The order of the low levels of NHe⁷⁺ at R = 1.5 bohr

Two electrons move in the continuum around fixed nuclei: N and He are a distance R apart, where R = 1.5. In atomic units Ĥ = h₁ + h₂ + 1/r₁₂, with h = −∇²/2 − 7/r_N − 2/r_He. Energies omit the nuclear repulsion, 14/1.5 ≈ 9.333. The point group is C∞v, of whose rotations about the z axis only multiples of 45° are used to sort the states. Levels are numbered 1¹Σ⁺, 2¹Σ⁺, … in each sector. How much of their order can be proved?

Bounds are rounded outwards (lower ones down, upper ones up). Gaps come from the printed numbers.

The states of h below −3.3 are counted by the eigenvalues above 1 of its Birman–Schwinger kernel. Expanding that in 1300 Sturmians, with a bound on the rest, shows that eigenvalue number 15 is at most 0.954, so there are only 14: 6×σ + 3×π + δ. Gaussian orbitals |i⟩ approximate those, and 6×σ + 3×π + δ more allow for correlation. Bounds on their residuals prove h ≥ Σ eᵢ|i⟩⟨i| − 3.3(1 − P), where P projects on all 28. These are the main ones used below, with their radius about the centre of charge, their mean inverse distance from each kind of centre (which shows where they sit) and their e:

orbital | √⟨r²⟩ | ⟨1/r_N⟩ | ⟨1/r_He⟩ | e
1σ | 0.414 | 7.00 | 0.67 | −25.839
2σ | 0.789 | 1.55 | 1.18 | −8.096
1π | 0.825 | 1.76 | 0.65 | −7.406
3σ | 1.05 | 1.78 | 0.52 | −7.152
4σ | 1.2 | 1.01 | 2.04 | −5.829
2π | 1.4 | 0.84 | 0.85 | −4.229

Without repulsion a configuration has its bare energy, the sum of its e. A state with an electron outside P is only known to lie above −25.839 − 3.3 = −29.139, a ceiling on every bound from these orbitals. Bazley's projection restores part of the repulsion: by Cauchy–Schwarz, 1/r₁₂ is at least the operator that is (Q r₁₂ Q)⁻¹ on a set Q of configurations and 0 elsewhere, so that replacement lowers every level. Here Q holds all 784 products, and the true Ĥ in the same space gives upper bounds (9.8 s). Each gap is relative to the level's distance below the one-electron ion at −25.834.

level | leading configuration (uncertified) | its bare energy | lower | upper | gap
1¹Σ⁺ | (1σ)² over 99% | −25.839 − 25.839 = −51.678 | −47.754 | −47.440 | 1.5%
1³Σ⁺ | 1σ 2σ 96% | −25.839 − 8.096 = −33.935 | −32.709 | −32.694 | 0.22%
2¹Σ⁺ | 1σ 2σ 93% | −25.839 − 8.096 = −33.935 | −32.600 | −32.562 | 0.56%
1³Π | 1σ 1π 98% | −25.839 − 7.406 = −33.245 | −31.743 | −31.721 | 0.37%
2³Σ⁺ | 1σ 3σ 97% | −25.839 − 7.152 = −32.991 | −31.612 | −31.593 | 0.33%
1¹Π | 1σ 1π 96% | −25.839 − 7.406 = −33.245 | −31.604 | −31.554 | 0.87%
3¹Σ⁺ | 1σ 3σ 96% | −25.839 − 7.152 = −32.991 | −31.432 | −31.374 | 1.0%
3³Σ⁺ | 1σ 4σ 95% | −25.839 − 5.829 = −31.668 | −30.751 | −30.706 | 0.92%
4¹Σ⁺ | 1σ 4σ 92% | −25.839 − 5.829 = −31.668 | −30.663 | −30.588 | 1.6%
2³Π | 1σ 2π 99% | −25.839 − 4.229 = −30.068 | −29.302 | −29.247 | 1.6%
2¹Π | 1σ 2π 98% | −25.839 − 4.229 = −30.068 | −29.283 | −29.219 | 1.9%

The same calculation puts every other level at −29.139 or above, so exactly 4·1 + 2·2 + 3·3 + 2·6 = 29 states lie lower, counting each level's spin and spatial degeneracy. The proved order is 1¹Σ⁺ < 1³Σ⁺ < 2¹Σ⁺ < 1³Π < {2³Σ⁺, 1¹Π} < 3¹Σ⁺ < 3³Σ⁺ < 4¹Σ⁺ < {2³Π, 2¹Π}, with overlapping enclosures in braces.

Separate Temple–Lehmann bounds with correlated Gaussians narrow 1¹Σ⁺ to [−47.4500930, −47.4500424], 1³Σ⁺ to [−32.69650, −32.69545] and 1³Π to [−31.72616, −31.72431].

Where one configuration makes up at least half of both a triplet and a singlet of the same symmetry, the best of these enclosures test Hund's rule. The means are those of the pure configuration in each spin:

configuration | levels | ⟨r₁₂⟩ | ⟨1/r₁₂⟩ | singlet − triplet | lower level
1σ 2σ | 1³Σ⁺, 2¹Σ⁺ | 0.921, 0.898 | 1.33, 1.54 | [0.09545, 0.13450] | triplet
1σ 1π | 1³Π, 1¹Π | 0.763, 0.724 | 1.59, 1.83 | [0.12031, 0.17216] | triplet
1σ 3σ | 2³Σ⁺, 3¹Σ⁺ | 0.829, 0.804 | 1.45, 1.73 | [0.161, 0.238] | triplet
1σ 4σ | 3³Σ⁺, 4¹Σ⁺ | 1.41, 1.40 | 0.909, 1.01 | [0.043, 0.163] | triplet
1σ 2π | 2³Π, 2¹Π | 1.48, 1.48 | 0.816, 0.845 | [−0.036, 0.083] | undecided